Completing the square for He₂H₃⁶⁺ as an evenly spaced chain

Nuclei 1–5, of charges 1, 2, 1, 2, 1, are fixed on the z axis at 0, 0.8, 1.6, 2.4 and 3.2. An electron in ℝ³, at distances r₁, …, r₅ from them, has H = −½Δ − 1/r₁ − 2/r₂ − 1/r₃ − 2/r₄ − 1/r₅ in atomic units. We bound its ground energy E from below by an inequality that holds point by point.

Bounds are rounded outwards (lower ones down, upper ones up). Gaps, and the percentages of them closed, come from the printed numbers.

For any real vector field F, ‖∇ψ + Fψ‖² ≥ 0 shows that E is at least the infimum of W = V + ½div F − ½|F|², V being H's potential. With unit vectors uᵢ pointing away from the nuclei, div uᵢ = 2/rᵢ. So F = u₁ + 2u₂ + u₃ + 2u₄ + u₅ cancels V exactly, but reaches |F| = 7 far away and proves only E ≥ −24.5.

The point group D∞h makes the sites within {1,5} and {2,4} equivalent. The distances are
site | to 1 | to 2 | to 3 | to 4 | to 5
1 | 0 | 0.8 | 1.6 | 2.4 | 3.2
2 | 0.8 | 0 | 0.8 | 1.6 | 2.4
3 | 1.6 | 0.8 | 0 | 0.8 | 1.6

Keep those cusps but let F = Σ fᵢuᵢ weaken with tᵢ = rᵢ/(rᵢ + 1.2). Then V + ½div F = Σ [(fᵢ − Zᵢ)/rᵢ + ½uᵢ·∇fᵢ], Zᵢ being the charges. Tuning the coefficients, and then searching among round ones nearby, gives
f₁ = 1 − t₁ − 2.5t₁² + 1.5t₁t₂ − 3t₁t₃ − 0.5t₁t₄ + 1.5t₁t₅,
f₂ = 2 − 3t₂ + t₂t₁ + 2.5t₂t₃ + 2.5t₂t₄ + 2t₂t₅,
f₃ = 1 − 3t₃ − 2.5t₃² − 1.5t₃(t₁+t₅) + 1.5t₃(t₂+t₄),
and the others by symmetry. Far away every t is 1, so Σ fᵢ = 2×(−3) + 2×7 + (−4.5) = 3.5 and W = −6.125. At some nearer points, in floating point, with W from the two rounded columns before it:
point | all tᵢ | all fᵢ | V + ½div F | ½F² | W
midway 1–2 | 0.25 0.25 0.50 0.63 0.70 | 0.50 2.37 −1.18 2.05 −1.14 | −3.753 | 1.265 | −5.018
midway 2–3 | 0.50 0.25 0.25 0.50 0.63 | 0.03 2.16 −0.05 1.94 −0.21 | −5.401 | 0.129 | −5.530
1.2 beyond 1, seen from the centroid | 0.50 0.63 0.70 0.75 0.79 | −0.30 3.69 −2.23 3.57 −1.75 | −1.583 | 4.416 | −5.999
1.2 beyond 2, seen from the centroid | 0.25 0.50 0.63 0.70 0.75 | 0.51 3.03 −1.66 2.74 −1.68 | −2.106 | 4.310 | −6.416
At a nucleus W stays finite, but can depend on the direction of approach: −5.02 ± 0.95 at 1, −6.68 ± 0.08 at 2 and −6.65 at 3. The lowest value that a search finds is −6.766, at nucleus 2. Points prove nothing between them, so interval arithmetic covers space, up to symmetry, with about 3000 boxes, and proves W ≥ −6.77 in all of them and beyond. Hence E ≥ −6.77.

W is concave in the coefficients, so tuning them is a convex problem. The proved floors below come from unrounded coefficients, tuned with a penalty on their size and a margin far away to spare boxes; the last column is the optimum without those, on sample points and uncertified. If ten million boxes give no proof, the penalty is raised, and the table counts only the last try. Gaps are measured from the top of −6.4473 ≤ E ≤ −6.4422, which 20 Sturmian shells give in 0.1 s.
terms in fᵢ | coefficients | E ≥ | gap/(−E) | boxes | time | optimum
tᵢ | 3 | −7.53 | 17% | 1000 | 0.1 s | −7.52
up to tᵢ² | 6 | −6.96 | 8.0% | 2000 | 0.2 s | −6.95
up to tᵢ⁴ | 12 | −6.8 | 5.6% | 20000 | 0.5 s | −6.77
up to tᵢ², tᵢtⱼ | 16 | −6.535 | 1.4% | 20000 | 0.5 s | −6.494
up to tᵢ³, tᵢtⱼ | 19 | −6.472 | 0.46% | 200000 | 1.1 s | −6.458
up to tᵢ⁴, tᵢtⱼ, tᵢ²tⱼ, tᵢtⱼ² | 42 | −6.457 | 0.23% | 300000 | 2.0 s | −6.447

From the optimum −6.95, two more powers of tᵢ close 35% of the gap, and the products tᵢtⱼ instead close 90%. Leaving out one product and its symmetric partners lowers the optimum −6.494 to −6.589 for t₂t₃ (0.8 apart), −6.555 for t₁t₃ (1.6 apart), −6.546 for t₁t₂ (0.8 apart) and −6.505 for t₁t₄ (2.4 apart), but widens the fourth row's optimal gap by under a fifth for t₁t₅ (3.2 apart) or t₂t₄ (1.6 apart).